A waveguide of width 3 with two bulges

x | 0 | 2 | 4 | 10 | 14 | 17 | 18
ceiling | 3 | 7 | 3 | 3 | 1 | 3 | 0
floor | 0 | 1 | 0 | 1 | −1 | −2 | −3

Two hard walls run straight between these heights, and level beyond them. Bound the eigenvalues λₙ of −∇² below the continuum.

Bounds are rounded outwards (lower ones down, upper ones up), and all levels with the potential V are rounded down. Gaps and percentages come from the printed numbers, and those over 300% keep two significant digits.

The continuum's edge is π²/9 = 1.096623. A cross-section of width w costs at least V = π²/w², so the lowest level of −f″ + Vf is a lower bound. Trial states f(x) times the local transverse ground state instead see W = V + (π²(a² + ab + b²)/3 + (a − b)²/4)/w², where a and b are the floor's and ceiling's slopes. So every level of −f″ + Wf is an upper bound (Born–Huang).

x | w | a, b | Ww²
0 to 2 | 3 to 6 | 1/2, 2 | 11π²/4 + 9/16 = 27.70
2 to 4 | 6 to 3 | −1/2, −2 | 11π²/4 + 9/16 = 27.70
4 to 10 | 3 to 2 | 1/6, 0 | 109π²/108 + 1/144 = 9.968
10 to 14 | 2 | −1/2, −1/2 | 5π²/4 = 12.34
14 to 17 | 2 to 5 | −1/3, 2/3 | 10π²/9 + 1/4 = 11.22
17 to 18 | 5 to 3 | −1, −3 | 16π²/3 + 1 = 53.64

At the energy edge − κ², the solution that decays on the left starts with f′/f = κ. By Sturm, a level lies lower exactly if f has a node or ends with f′/f < −κ. In unit steps, integrate with each step's least V at κ = 0.72, and with its largest W at κ = 0. The integration carries unrounded values.

to x | w there | least V | f′/f | largest W | f′/f
1 | 9/2 | 0.487 | 0.359 | 3.078 | 1.249
2 | 6 | 0.274 | 0.014 | 1.368 | 0.698
3 | 9/2 | 0.274 | −0.320 | 1.368 | 0.577
4 | 3 | 0.487 | −0.616 | 3.078 | 1.339
5 | 17/6 | 1.097 | −0.365 | 1.242 | 0.649
6 | 8/3 | 1.229 | 0.249 | 1.402 | 0.582
7 | 5/2 | 1.388 | 0.746 | 1.595 | 0.674
8 | 7/3 | 1.579 | 0.962 | 1.831 | 0.821
9 | 13/6 | 1.813 | 1.094 | 2.123 | 0.986
10 | 2 | 2.102 | 1.222 | 2.492 | 1.161
11 | 2 | 2.467 | 1.364 | 3.084 | 1.394
12 | 2 | 2.467 | 1.374 | 3.084 | 1.409
13 | 2 | 2.467 | 1.374 | 3.084 | 1.410
14 | 2 | 2.467 | 1.374 | 3.084 | 1.410
15 | 3 | 1.097 | 0.835 | 2.804 | 1.314
16 | 4 | 0.617 | 0.479 | 1.246 | 0.647
17 | 5 | 0.395 | 0.187 | 0.701 | 0.108
18 | 3 | 0.395 | −0.007 | 5.960 | 2.157

The first ends above −0.72 with no node, so no level is below 0.5782. The second fails to show binding. These and finer steps give these levels, where with V only the first is a bound:

step | levels with V | with W
1 | 0.5896, 0.7722 | unbound
1/4 | 0.6667, 0.8672 | unbound
1/32 | 0.6958, 0.9030 | unbound

Cutting off a lead 1.5 widths down with a Robin wall of coefficient κ leaves a tail that costs at least its threshold minus κ². So λₙ is at least the smaller of that and the cut region's n-th level, which finite elements bound by Lehmann–Goerisch. The same functions, with tails that decay at the rate κ, give upper bounds. Binding is the edge minus the upper bound.

n | κ | lower | upper | binding/edge | gap/binding
1 | 0.2632 | 1.02726 | 1.02730 | 6.32% | 0.058%

Neumann cuts at x = 0 and 18 leave level 2 at or above 1.211, so exactly one level lies below the edge. Of the binding energy of λ₁, in steps of 1/32, V gives 580%, and W gives nothing. The stepped V also has one spurious level.